Two-electron density-matrix bounds for 1,3,4-oxadiazole (C₂H₂N₂O) with C–H at 1.8 Å, (12e, 11o)

The model geometry is planar C2v, with these bond lengths in Å: C1–N1, C2–N2 1.29; each C–O 1.34; N1–N2 1.35; C1–H1, C2–H2 1.07. Angles: C2–O–C1 102°, H1–C1–O 120°. From there C1–H1 and C2–H2 are set to 1.8 Å, the pieces moving rigidly. H is the Coulomb Hamiltonian of 12 electrons in the 11 natural orbitals of a ¹A₁ CASSCF/6-31G solution, with 12 inner orbitals (7 a₁, 5 b₂) kept full. This finite model is defined by its integrals in double precision, and its lower bounds say nothing about the continuum.

Orbitals (C2v labels; main atomic weights):
1 (b₁): π(C–O); O 2p 83%, C 2p 17%
2 (a₁): σ(N1–N2); N 2p 86%
3 (b₁): π(C–N, N–N); N 2p 79%, C 2p 18%
4 (a₂): π(C–N); C 2p 65%, N 2p 35%
5 (a₁): σ(C–H); H 1s 43%, C 2p 33%
6 (b₂): σ(C–H); H 1s 45%, C 2p 40%
7 (a₁): σ*(C–H); H 1s 57%, C 2p 21%
8 (b₂): σ*(C–H); H 1s 54%, C 2p 29%
9 (b₁): π*(C–N, C–O); C 2p 65%, N 2p 21%
10 (a₂): π*(C–N, N–N); N 2p 65%, C 2p 35%
11 (b₂): σ*(N1–N2); N 2p 74%, N 2s 22%

The determinant Φ with occupations |22222200000⟩ lies at −260.1539 hartree. E is H's lowest singlet eigenvalue, in millihartree (mEh) from there, and −E will be called the correlation energy. How closely does each positivity condition bound E, and what does it forbid?

Energy bounds are rounded outwards (lower ones down, upper ones up). The gaps and percentages that follow come from the printed numbers, and are rounded down where marked ≥.

⟨H⟩ is linear in the one- and two-electron density matrices (the moments), so its minimum under conditions that every state obeys is a lower bound, here certified in interval arithmetic. The minimizing moments are called the optimum. With annihilators a, occupations n = a†a and their total N, ⟨B†B⟩ ≥ 0 for any linear combination B of monomials aa (D), a†a† (Q) or a†a (G). For aaa (T1) or a†aa (T2), the three-electron terms cancel in ⟨B†B + BB†⟩ ≥ 0. The moments are spin-invariant, and obey the sum rules ⟨X(N − 12)⟩ = ⟨XS_z⟩ = 0 for X = 1 or a†a. So the 12 electrons form 21 singlet and 45 triplet pairs, and the 10 holes 15 and 30. The 1,027 distinct moments fill blocks of these sizes.
operators | A₁ | A₂ | B₁ | B₂
D, Q, spin 0 | 21 | 15 | 15 | 15
D, Q, spin 1 | 10 | 15 | 15 | 15
G, spin 0 | 31 | 30 | 30 | 30
G, spin 1 | 31 | 30 | 30 | 30
T1, spin 1/2 | 110 | 110 | 110 | 110
T1, spin 3/2 | 40 | 45 | 40 | 40
T2, spin 1/2 | 333 | 332 | 333 | 333
T2, spin 3/2 | 150 | 155 | 150 | 150

H couples Φ by V = 175 mEh to a function with occupations |22221111000⟩ that lies Δ = 1162 above it, so those two alone reach about Δ/2 − √(V² + Δ²/4) = −26. Full CI (15,396 ¹A₁ functions) gives a state Ψ with the leading weights |22222200000⟩ 0.775, |22221111000⟩ 0.055, |22112200110⟩ 0.024, |22202200200⟩ 0.016, |22222020000⟩ 0.015, |22220220000⟩ 0.014 and occupations 1.991, 1.971, 1.935, 1.894, 1.860, 1.854, 0.147, 0.140, 0.098, 0.083, 0.028. Ψ proves E ≤ −214.09 and is numerically exact, so a lower bound's gap to that is its own slack. Among cheaper upper bounds, CISD (136 functions) gives −183, CISDT (884 functions) gives −185 and CISDTQ (3,448 functions) gives −211.8.

In the ladder, Pauli caps each spin orbital at one electron. An eigenvalue is the least value of a condition's mean square over B with coefficients of norm 1, and the last column has those below −10⁻⁵ of the next two conditions, at each optimum.
conditions | E ≥ | gap | gap over −E | seconds | eigenvalues
D | −8797 | 8582.91 | 4009% | 0.9 | Q −5.0, G −30
D+Pauli | −6960 | 6745.91 | 3151% | 0.9 | Q −1.0, G −10
DQ | −2937 | 2722.91 | 1272% | 0.9 | G −4.0, T1 −0.50
DG | −266.7 | 52.61 | 25% | 1.2 | Q −0.069, T1 −0.067
DQG | −250.3 | 36.21 | 17% | 1.5 | T1 −0.020, T2 −0.031
DQG+T1 | −229.49 | 15.40 | 7.2% | 3.6 | T2 −0.012
DQG+T2 | −216.16 | 2.07 | 0.97% | 27 | T1 −0.00019
DQG+T1+T2 | −216.14 | 2.05 | 0.96% | 31 | –

D alone lets orbital 2 [σ(N1–N2)] hold 5.93 electrons, and Pauli closes 21% of the D gap.

The D+Pauli optimum violates Q, for example on orbital 2 [σ(N1–N2)]. For B = a†₂↑a†₂↓, B†B = (1−n₂↑)(1−n₂↓) = 1 − n₂↑ − n₂↓ + n₂↑n₂↓ has the mean 0.008 in Ψ, but −0.999 in that optimum. In all, Q closes 60% of the D+Pauli gap. Imposing this inequality alone gives E ≥ −6677, or 7.0% of the gain from Q.

The DQ optimum violates G, for example on orbitals 2 [σ(N1–N2)], 5, 6 [σ(C–H)] and 11 [σ*(N1–N2)]. Take B₁ = a†₅↑a₁₁↓ and B₂ = a†₆↑a₂↓.
rounded mean of | Ψ | DQ
B₁†B₁ = (1−n₅↑)n₁₁↓ = n₁₁↓ − n₅↑n₁₁↓ | 0.001 | −0.114
B₂†B₂ = n₂↓(1−n₆↑) = n₂↓ − n₂↓n₆↑ | 0.072 | −0.217
B₁†B₂ = a†₁₁↓a₅↑a†₆↑a₂↓ = a†₆↑a†₁₁↓a₅↑a₂↓ | 0.000 | −0.690
The last column's −0.217 for B₂ is already impossible, and the cross term makes it worse. For B = B₁ + B₂, ⟨B†B⟩ = −0.114 − 0.217 − 2×0.690 = −1.711, against 0.073 in Ψ. In all, G closes 99% of the DQ gap. Imposing this 2×2 block alone gives E ≥ −2919, or 0.7% of the gain from G. All of G on these 4 orbitals gives E ≥ −2902, or 1.3% of that gain.

The DG optimum violates Q, for example on orbitals 1 [π(C–O)] and 9 [π*(C–N, C–O)]. Take B₁ = a†₉↑a†₉↓ and B₂ = a†₁↑a†₁↓.
rounded mean of | Ψ | DG
B₁†B₁ = (1−n₉↑)(1−n₉↓) = 1 − n₉↑ − n₉↓ + n₉↑n₉↓ | 0.929 | 0.918
B₂†B₂ = (1−n₁↑)(1−n₁↓) = 1 − n₁↑ − n₁↓ + n₁↑n₁↓ | 0.002 | 0.004
B₁†B₂ = a₉↓a₉↑a†₁↑a†₁↓ = a†₁↑a†₁↓a₉↓a₉↑ | −0.046 | −0.131
For B = B₁ + 5B₂, the last column gives ⟨B†B⟩ = 0.918 + 25×0.004 − 10×0.131 = −0.292, against 0.519 in Ψ. In all, Q closes 31% of the DG gap. Imposing this 2×2 block alone gives E ≥ −264.2, or 15% of the gain from Q. All of Q on these 2 orbitals gives E ≥ −260.4, or 38% of that gain.

The DQG optimum violates T1, for example on orbitals 3 [π(C–N, N–N)], 4 [π(C–N)] and 10 [π*(C–N, N–N)]. For B = a₁₀↑a₄↑a₃↑ (braces are anticommutators), {B†, B} = n₃↑n₄↑n₁₀↑ + (1−n₃↑)(1−n₄↑)(1−n₁₀↑) = 1 − n₃↑ − n₄↑ − n₁₀↑ + n₃↑n₄↑ + n₃↑n₁₀↑ + n₄↑n₁₀↑ has the mean 0.003 in Ψ, but −0.007 in that optimum. In all, T1 closes 57% of the DQG gap. Imposing this inequality alone gives E ≥ −249.8, or 2.4% of the gain from T1. All of T1 on these 3 orbitals gives E ≥ −249.7, or 2.9% of that gain.

The DQG optimum violates T2, for example on orbitals 3 [π(C–N, N–N)], 9 [π*(C–N, C–O)] and 10 [π*(C–N, N–N)]. Take B₁ = a†₁₀↓a₉↑a₃↑ and B₂ = a†₉↓a₁₀↑a₃↑.
rounded mean of | Ψ | DQG
{B₁†, B₁} = n₃↑n₉↑(1−n₁₀↓) + (1−n₃↑)(1−n₉↑)n₁₀↓ = n₁₀↓ + n₃↑n₉↑ − n₃↑n₁₀↓ − n₉↑n₁₀↓ | 0.037 | 0.032
{B₂†, B₂} = n₃↑(1−n₉↓)n₁₀↑ + (1−n₃↑)n₉↓(1−n₁₀↑) | 0.016 | 0.006
{B₁†, B₂} = −[n₃↑ + (1−n₃↑)]a†₉↑a†₉↓a₁₀↓a₁₀↑ = −a†₉↑a†₉↓a₁₀↓a₁₀↑ | −0.017 | −0.021
In the last column the cross term's size exceeds the Cauchy–Schwarz limit √(0.032×0.006) = 0.014. For B = B₁ + 2B₂, ⟨B†B + BB†⟩ = 0.032 + 4×0.006 − 4×0.021 = −0.028, against 0.033 in Ψ. In all, T2 closes 94% of the DQG gap. Imposing this 2×2 block alone gives E ≥ −250.1, or 0.6% of the gain from T2. All of T2 on these 3 orbitals gives E ≥ −250.0, or 0.9% of that gain.

The DQG+T1 optimum violates T2, for example on orbitals 1 [π(C–O)] and 10 [π*(C–N, N–N)]. For B = a†₁↓a₁₀↑a₁↑, {B†, B} = n₁↑(1−n₁↓)n₁₀↑ + (1−n₁↑)n₁↓(1−n₁₀↑) = n₁↓ − n₁↑n₁↓ + n₁↑n₁₀↑ − n₁↓n₁₀↑ has the mean 0.0006 in Ψ, but −0.0005 in that optimum. In all, T2 closes 87% of the DQG+T1 gap. Imposing this inequality alone gains next to nothing. All of T2 on these 2 orbitals gains next to nothing.

The optima's moments, here and above, are uncertified. In this selection, n with no arrow counts both spins, and S is an orbital's spin.
rounded mean of | Ψ | DQG+T1+T2 | DQG+T1 | DQG | DQ
n₁ | 1.991 | 1.991 | 1.987 | 1.983 | 1.921
n₂ | 1.971 | 1.970 | 1.967 | 1.962 | 1.000
n₃ | 1.935 | 1.933 | 1.930 | 1.921 | 1.011
n₄ | 1.894 | 1.889 | 1.876 | 1.861 | 1.000
n₅ | 1.860 | 1.858 | 1.850 | 1.850 | 1.006
n₆ | 1.854 | 1.852 | 1.847 | 1.844 | 1.000
n₇ | 0.147 | 0.150 | 0.163 | 0.178 | 1.001
n₈ | 0.140 | 0.141 | 0.151 | 0.153 | 1.000
n₉ | 0.098 | 0.101 | 0.109 | 0.119 | 1.060
n₁₀ | 0.083 | 0.085 | 0.086 | 0.091 | 1.000
n₁₁ | 0.028 | 0.029 | 0.033 | 0.037 | 1.000
a†₉↑a†₉↓a₄↓a₄↑ | −0.135 | −0.136 | −0.134 | −0.136 | −0.518
a†₇↑a†₇↓a₆↓a₆↑ | −0.128 | −0.128 | −0.121 | −0.128 | −0.072
a†₇↑a†₇↓a₅↓a₅↑ | −0.126 | −0.126 | −0.137 | −0.132 | −0.025
S₅·S₆ | −0.046 | −0.046 | −0.039 | −0.042 | −0.004
S₇·S₈ | −0.046 | −0.046 | −0.041 | −0.043 | −0.002

So −216.14 ≤ E ≤ −214.09. CISD provably holds at least 183/250.3 ≥ 73.1% of the correlation energy by DQG, and 183/216.14 ≥ 84.6% by DQG+T1+T2.